Bottom of the lowest band, from local energies, in a face-centred cubic lattice with space group F4̄3m

A particle in the infinite continuum has H = −∇² + V, where

V = −6 C₁ − 10 C₂ + 2.5 C₃
C₁ = cos x cos y cos z
C₂ = sin x sin y sin z
C₃ = sin 2x sin 2y sin 2z

Lengths are in units of a/2π and energies of (2πħ/a)²/2m, for a cube of side a. Reciprocal vectors G = (h, j, l) have integer entries that are all even or all odd, and |G|² = h² + j² + l². Bound the least energy E₀, which is measured from V's mean. “+ cyclic” adds the two images, under x → y → z → x, of all the terms before it in its sum.

Bounds are rounded outwards (lower ones down, upper ones up). Percentages come from the printed numbers.

Term by term V ≥ −(6×1 + 10×1 + 2.5×1) = −18.5, and subdividing the cell proves V ≥ v = −10.1. To improve on E₀ ≥ −10.1, write H = (∇ + ∇S)†·(∇ + ∇S) + ε, with S real and periodic. Here ε = V + ∇²S − |∇S|² is the local energy of exp(−S). The first term is nonnegative and annihilates exp(−S), so min ε ≤ E₀ ≤ max ε (Barta).

Build S from C₁, C₂ and C₃. Each symmetrized wave C below has −∇²C = tC, so its coefficient in ∇Cᵢ·∇Cⱼ is that in CᵢCⱼ times (tᵢ + tⱼ − t)/2.

wave | t | size at most
C₁ | 3 | 1
C₂ | 3 | 1
C₃ | 12 | 1
C₄ = cos 2x + cos 2y + cos 2z | 4 | 3
C₅ = cos(2x + 2y) + cos(2x − 2y) + cyclic | 8 | 6
C₆ = cos 3x cos y cos z + cyclic | 11 | 3
C₇ = sin 3x sin y sin z + cyclic | 11 | 3
C₈ = cos 2x cos 2y cos 2z | 12 | 1
C₉ = cos 4x + cos 4y + cos 4z | 16 | 3
C₁₀ = cos 3x cos 3y cos z + cyclic | 19 | 3
C₁₁ = sin 3x sin 3y sin z + cyclic | 19 | 3
C₁₂ = cos 3x cos 3y cos 3z | 27 | 1
C₁₃ = sin 3x sin 3y sin 3z | 27 | 1
C₁₄ = cos(4x + 4y) + cos(4x − 4y) + cyclic | 32 | 6
C₁₅ = cos 4x cos 4y cos 4z | 48 | 1

C₁² = 1/8 + (1/8) C₄ + (1/16) C₅ + (1/8) C₈, so |∇C₁|² = 3/8 + (1/8) C₄ − (1/16) C₅ − (3/8) C₈
C₁C₂ = (1/8) C₃, so ∇C₁·∇C₂ = −(3/8) C₃
C₁C₃ = (1/8) C₂ + (1/8) C₇ + (1/8) C₁₁ + (1/8) C₁₃, so ∇C₁·∇C₃ = (3/4) C₂ + (1/4) C₇ − (1/4) C₁₁ − (3/4) C₁₃
C₂² = 1/8 − (1/8) C₄ + (1/16) C₅ − (1/8) C₈, so |∇C₂|² = 3/8 − (1/8) C₄ − (1/16) C₅ + (3/8) C₈
C₂C₃ = (1/8) C₁ − (1/8) C₆ + (1/8) C₁₀ − (1/8) C₁₂, so ∇C₂·∇C₃ = (3/4) C₁ − (1/4) C₆ − (1/4) C₁₀ + (3/4) C₁₂
C₃² = 1/8 − (1/8) C₉ + (1/16) C₁₄ − (1/8) C₁₅, so |∇C₃|² = 3/2 − (1/2) C₉ − (1/4) C₁₄ + (3/2) C₁₅

For S = s₁C₁ + s₂C₂ + s₃C₃, ε has mean −0.375 s₁² − 0.375 s₂² − 1.5 s₃², and its terms include C₁ times −6 − 3 s₁ − 1.5 s₂s₃, C₂ times −10 − 3 s₂ − 1.5 s₁s₃ and C₃ times 2.5 − 12 s₃ + 0.75 s₁s₂.

The coefficients −2, −10/3 and 5/24 would make ∇²S cancel V. Tuned for a term-by-term estimate, S = −C₁ − C₂ + 0.27 C₃ gives
ε = −0.85935 − 2.595 C₁ − 6.595 C₂ + 0.01 C₃ + 0.125 C₅ − 0.135 C₆ + 0.135 C₇ + 0.03645 C₉ − 0.135 C₁₀ − 0.135 C₁₁ + 0.405 C₁₂ − 0.405 C₁₃ + 0.018225 C₁₄ − 0.10935 C₁₅.
The waves add up to at most 12.709 in size, so E₀ ≥ −13.57, which is no better than v.

Tuned for the true minimum, S = −0.46 C₁ − 1.8 C₂ + 0.1 C₃ gives
ε = −1.30935 − 4.35 C₁ − 4.531 C₂ + 1.921 C₃ + 0.37855 C₄ + 0.215725 C₅ − 0.09 C₆ + 0.023 C₇ − 1.13565 C₈ + 0.005 C₉ − 0.09 C₁₀ − 0.023 C₁₁ + 0.27 C₁₂ − 0.069 C₁₃ + 0.0025 C₁₄ − 0.015 C₁₅.
Subdivision proves −4.88 ≤ ε ≤ 4.7 everywhere.

Since min ε is concave in S, it can be maximized numerically, and then proved by subdivision. The listed waves join S in order of their terms' sizes in the last ε above. The shortfall is measured from the upper end of −3.9794 ≤ E₀ ≤ −3.9793, which Ritz's method and a Schur complement give in 767 fully symmetric functions (the ground state is positive, so it has that symmetry).

waves in S | rounded coefficients of C₁, C₂, C₃ | E₀ ≥ | relative shortfall | time
C₁, C₂ and C₃ | −0.46, −1.8, 0.10 | −4.869 | 22% | 0.5 s
+ C₄, C₅ | −1.0, −2.1, 0.20 | −4.579 | 15% | 1.6 s
+ C₆, C₈, C₁₀ | −0.62, −2.4, 0.19 | −4.218 | 6.0% | 0.6 s
+ C₇, C₉, C₁₁, C₁₂, C₁₃, C₁₄, C₁₅ | −0.45, −2.6, 0.17 | −4.059 | 2.0% | 0.8 s

Add one wave to C₁, C₂ and C₃ and optimize again, for six of the twelve others. C₄ with a rounded coefficient of 0.097 gives E₀ ≥ −4.660 (removing 23% of the shortfall), C₅ with 0.025 gives −4.669 (22%) and C₈ with −0.098 gives −4.332 (60%). C₆, C₁₀ and C₁₂ each remove little or nothing.

Second-order perturbation theory gives −6²×(1/8)/3 − 10²×(1/8)/3 − 2.5²×(1/8)/12 ≈ −5.732, which is provably too low, by about 44% of |E₀|.